Two-electron density-matrix bounds for quartet CoF₂, (13e, 9o)

The model geometry, chosen for the quartet, is linear, with these bond lengths in Å: each Co–F 1.72. H is the Coulomb Hamiltonian of 13 electrons in the 9 natural orbitals of a ⁴Ag CASSCF/cc-pVDZ solution, with 16 inner orbitals (5 ag, 5 b₁u, 3 b₂u, 3 b₃u) kept full. This finite model is defined by its integrals in double precision, and its lower bounds say nothing about the continuum.

Orbitals (D2h labels; main atomic weights):
1 (ag): Co 3dδ
2 (ag): σ(Co–F); F 2p 88%
3 (b₂g), 4 (b₃g): π(Co–F); F 2p 95%
5 (ag): Co 3dσ
6 (b₂g), 7 (b₃g): Co 3dπ
8 (b₁g): Co 3dδ
9 (ag): σ on Co; Co 4s 57%, non-valence 31%

The determinant Φ with occupations |222221110⟩ and unpaired spins up lies at −1580.3872 hartree. E is H's lowest quartet eigenvalue, in millihartree (mEh) from there, and −E will be called the correlation energy. How closely does each positivity condition bound E, and what does it forbid?

Energy bounds are rounded outwards (lower ones down, upper ones up). The gaps and percentages that follow come from the printed numbers, and are rounded down where marked ≥.

⟨H⟩ is linear in the one- and two-electron density matrices (the moments), so its minimum under conditions that every state obeys is a lower bound, here certified in interval arithmetic. The minimizing moments are called the optimum. With annihilators a, occupations n = a†a and their total N, ⟨B†B⟩ ≥ 0 for any linear combination B of monomials aa (D), a†a† (Q) or a†a (G). For aaa (T1) or a†aa (T2), the three-electron terms cancel in ⟨B†B + BB†⟩ ≥ 0. T2′ is ⟨B†B + CC†⟩ ≥ 0, where C is of type a†aa and B adds single annihilators to it. The moments are averaged over the quartet (Ψ's below, too), and obey the sum rules ⟨S²⟩ = 15/4 and ⟨X(N − 13)⟩ = 0 for X = 1 or a†a. So the 13 electrons form 45/2 singlet and 111/2 triplet pairs, and the 5 holes 5/2 and 15/2. The 498 distinct moments fill blocks of these sizes.
operators | Ag | B₁g | B₂g | B₃g
D, Q, spin 0 | 17 | 8 | 10 | 10
D, Q, spin 1 | 8 | 8 | 10 | 10
G, spin 0 | 25 | 16 | 20 | 20
G, spin 1 | 25 | 16 | 20 | 20
T1, spin 1/2 | 64 | 56 | 60 | 60
T1, spin 3/2 | 16 | 24 | 22 | 22
T2, spin 1/2 | 196 | 169 | 182 | 182
T2, spin 3/2 | 80 | 80 | 82 | 82

H couples Φ by V = 145 mEh to a function with occupations |222201112⟩ that lies Δ = 1462 above it, so those two alone reach about Δ/2 − √(V² + Δ²/4) = −14. Full CI (240 ⁴Ag functions) gives a state Ψ with the leading weights |222221110⟩ 0.983, |222201112⟩ 0.0093, |222211111⟩ 0.0039, |221212111⟩ 0.0014, |222111211⟩ 0.0014, |202221112⟩ 0.00021 and occupations 2.000, 1.999, 1.998, 1.998, 1.975, 1.002, 1.002, 1.000, 0.026. Another quartet lies only about 6.2 mEh higher, so an optimum may resemble a mixture of states more than Ψ. Ψ proves E ≤ −21.557 and is numerically exact, so a lower bound's gap to that is its own slack. Among cheaper upper bounds, CISD (73 functions) gives −21.392, CISDT (185 functions) gives −21.546 and CISDTQ (238 functions) gives −21.557, with excitations counted by orbital occupations.

In the ladder, Pauli caps each spin orbital at one electron. An eigenvalue is the least value of a condition's mean square over B with coefficients of norm 1, and the last column has those below −10⁻⁵ of the next two conditions, at each optimum.
conditions | E ≥ | gap | gap over −E | seconds | eigenvalues
D | −15778 | 15756.443 | 73092% | 0.05 | Q −5.5, G −25
D+Pauli | −13044 | 13022.443 | 60409% | 0.07 | Q −1.0, G −10
DQ | −289 | 267.443 | 1241% | 0.1 | G −0.72, T1 −0.27
DG | −103.1 | 81.543 | 378% | 0.1 | Q −0.42, T1 −0.41
DQG | −45.6 | 24.043 | 112% | 0.2 | T1 −0.0078, T2 −0.096
DQG+T1 | −43.2 | 21.643 | 100% | 0.4 | T2 −0.096, T2′ −0.097
DQG+T2 | −27.23 | 5.673 | 26% | 3.2 | T1 −0.0070, T2′ −0.0076
DQG+T1+T2 | −26.45 | 4.893 | 23% | 3.3 | T2′ −0.0071
DQG+T1+T2′ | −23.490 | 1.933 | 9.0% | 3.4 | –

D alone lets orbital 5 [Co 3dσ] hold 5.04 electrons, and Pauli closes 17% of the D gap.

The D+Pauli optimum violates Q, for example on orbital 8 [Co 3dδ]. For B = a†₈↑a†₈↓, B†B = (1−n₈↑)(1−n₈↓) = 1 − n₈↑ − n₈↓ + n₈↑n₈↓ has the rounded mean 0.000 in Ψ, but −1.000 in that optimum. In all, Q closes 98% of the D+Pauli gap. Imposing this inequality alone gives E ≥ −12988, or 0.4% of the gain from Q.

The DQ optimum violates G, for example on orbitals 6, 7 [Co 3dπ]. Take B₁ = a†₆↑a₇↑ and B₂ = a†₆↓a₇↓.
rounded mean of | Ψ | DQ
B₁†B₁ = (1−n₆↑)n₇↑ = n₇↑ − n₆↑n₇↑ | 0.167 | 0.055
B₂†B₂ = (1−n₆↓)n₇↓ = n₇↓ − n₆↓n₇↓ | 0.167 | 0.055
B₁†B₂ = a†₇↑a₆↑a†₆↓a₇↓ = −a†₆↓a†₇↑a₇↓a₆↑ | −0.166 | −0.197
In the last column the cross term's size exceeds the Cauchy–Schwarz limit √(0.055×0.055) = 0.055. For B = B₁ + B₂, ⟨B†B⟩ = 0.055 + 0.055 − 2×0.197 = −0.284, against 0.002 in Ψ. In all, G closes 91% of the DQ gap. Imposing this 2×2 block alone gives E ≥ −287, or 0.8% of the gain from G. All of G on these 2 orbitals gives E ≥ −286, or 1.2% of that gain.

Q closes 71% of the DG gap. Its eigenvalue −0.42 at that optimum belongs to B = 0.57 a†₁↑a†₁↓ + 0.48 a†₈↑a†₈↓ + 0.41 a†₅↑a†₅↓ + 0.36 a†₆↑a†₆↓ + 0.36 a†₇↑a†₇↓ + …

The DQG optimum violates T1, for example on orbitals 1 [Co 3dδ], 5 [Co 3dσ] and 9 [σ on Co]. Take B₁ = a₉↑a₅↓a₁↑ and B₂ = a₉↑a₅↑a₁↓ (braces are anticommutators).
rounded mean of | Ψ | DQG
{B₁†, B₁} = n₁↑n₅↓n₉↑ + (1−n₁↑)(1−n₅↓)(1−n₉↑) = 1 − n₁↑ − n₅↓ − n₉↑ + n₁↑n₅↓ + n₁↑n₉↑ + n₅↓n₉↑ | 0.002 | 0.047
{B₂†, B₂} = n₁↓n₅↑n₉↑ + (1−n₁↓)(1−n₅↑)(1−n₉↑) | 0.002 | 0.041
{B₁†, B₂} = [n₉↑ + (1−n₉↑)]a†₁↑a†₅↓a₅↑a₁↓ = a†₁↑a†₅↓a₅↑a₁↓ | 0.000 | 0.050
In the last column the cross term's size exceeds the Cauchy–Schwarz limit √(0.047×0.041) = 0.044. For B = B₁ − B₂, ⟨B†B + BB†⟩ = 0.047 + 0.041 − 2×0.050 = −0.012, against 0.004 in Ψ. In all, T1 closes 10% of the DQG gap. Imposing this 2×2 block alone gains next to nothing. All of T1 on these 3 orbitals gives E ≥ −45.2, or 17% of the gain from T1.

The DQG optimum violates T2, for example on orbitals 1 [Co 3dδ] and 9 [σ on Co]. For B = a†₉↓a₉↑a₁↓, {B†, B} = n₁↓n₉↑(1−n₉↓) + (1−n₁↓)(1−n₉↑)n₉↓ = n₉↓ + n₁↓n₉↑ − n₁↓n₉↓ − n₉↑n₉↓ has the mean 0.004 in Ψ, but −0.002 in that optimum. In all, T2 closes 76% of the DQG gap. Imposing this inequality alone gains next to nothing. All of T2 on these 2 orbitals gains next to nothing.

The DQG+T1 optimum violates T2, for example on orbitals 5 [Co 3dσ] and 9 [σ on Co]. For B = a†₉↓a₉↑a₅↑, {B†, B} = n₅↑n₉↑(1−n₉↓) + (1−n₅↑)(1−n₉↑)n₉↓ = n₉↓ + n₅↑n₉↑ − n₅↑n₉↓ − n₉↑n₉↓ has the mean 0.003 in Ψ, but −0.002 in that optimum. In all, T2 closes 77% of the DQG+T1 gap. Imposing this inequality alone gives E ≥ −42.9, or 1.8% of the gain from T2. All of T2 on these 2 orbitals gives E ≥ −42.9, or 1.8% of that gain.

T2′ closes 60% of the DQG+T1+T2 gap. Its eigenvalue −0.0071 at that optimum belongs to B = 0.86 a₉↑ + 0.16 a₅↑ − 0.12 n₆↑a₁↑ + 0.12 n₇↑a₁↑ − 0.11 a†₆↑a₈↑a₇↑ + …

The optima's moments, here and above, are uncertified. In this selection, n with no arrow counts both spins, and S is an orbital's spin.
rounded mean of | Ψ | DQG+T1+T2′ | DQG+T1 | DQG | DQ
n₁ | 2.000 | 1.793 | 1.509 | 1.511 | 1.856
n₂ | 1.999 | 1.990 | 1.983 | 1.981 | 1.975
n₃, n₄ | 1.998 | 1.998 | 1.997 | 1.996 | 1.770
n₅ | 1.975 | 1.721 | 1.508 | 1.529 | 1.408
n₆, n₇ | 1.002 | 1.099 | 1.277 | 1.264 | 1.100
n₈ | 1.000 | 1.277 | 1.428 | 1.430 | 1.856
n₉ | 0.026 | 0.024 | 0.024 | 0.028 | 0.166
a†₉↑a†₉↓a₅↓a₅↑ | −0.095 | −0.073 | −0.066 | −0.079 | −0.294
a†₉↑a†₉↓a₂↓a₂↑ | −0.014 | −0.015 | −0.025 | −0.022 | −0.027
a†₉↑a†₉↓a₁↓a₁↑ | −0.012 | −0.013 | −0.016 | −0.017 | −0.047
S₆·S₈ | 0.249 | 0.164 | 0.097 | 0.098 | 0.036
S₆·S₇ | 0.249 | 0.201 | 0.138 | 0.143 | 0.296

So −23.490 ≤ E ≤ −21.557. CISD provably holds at least 21.392/45.6 ≥ 46.9% of the correlation energy by DQG, and 21.392/23.490 ≥ 91.0% by DQG+T1+T2′.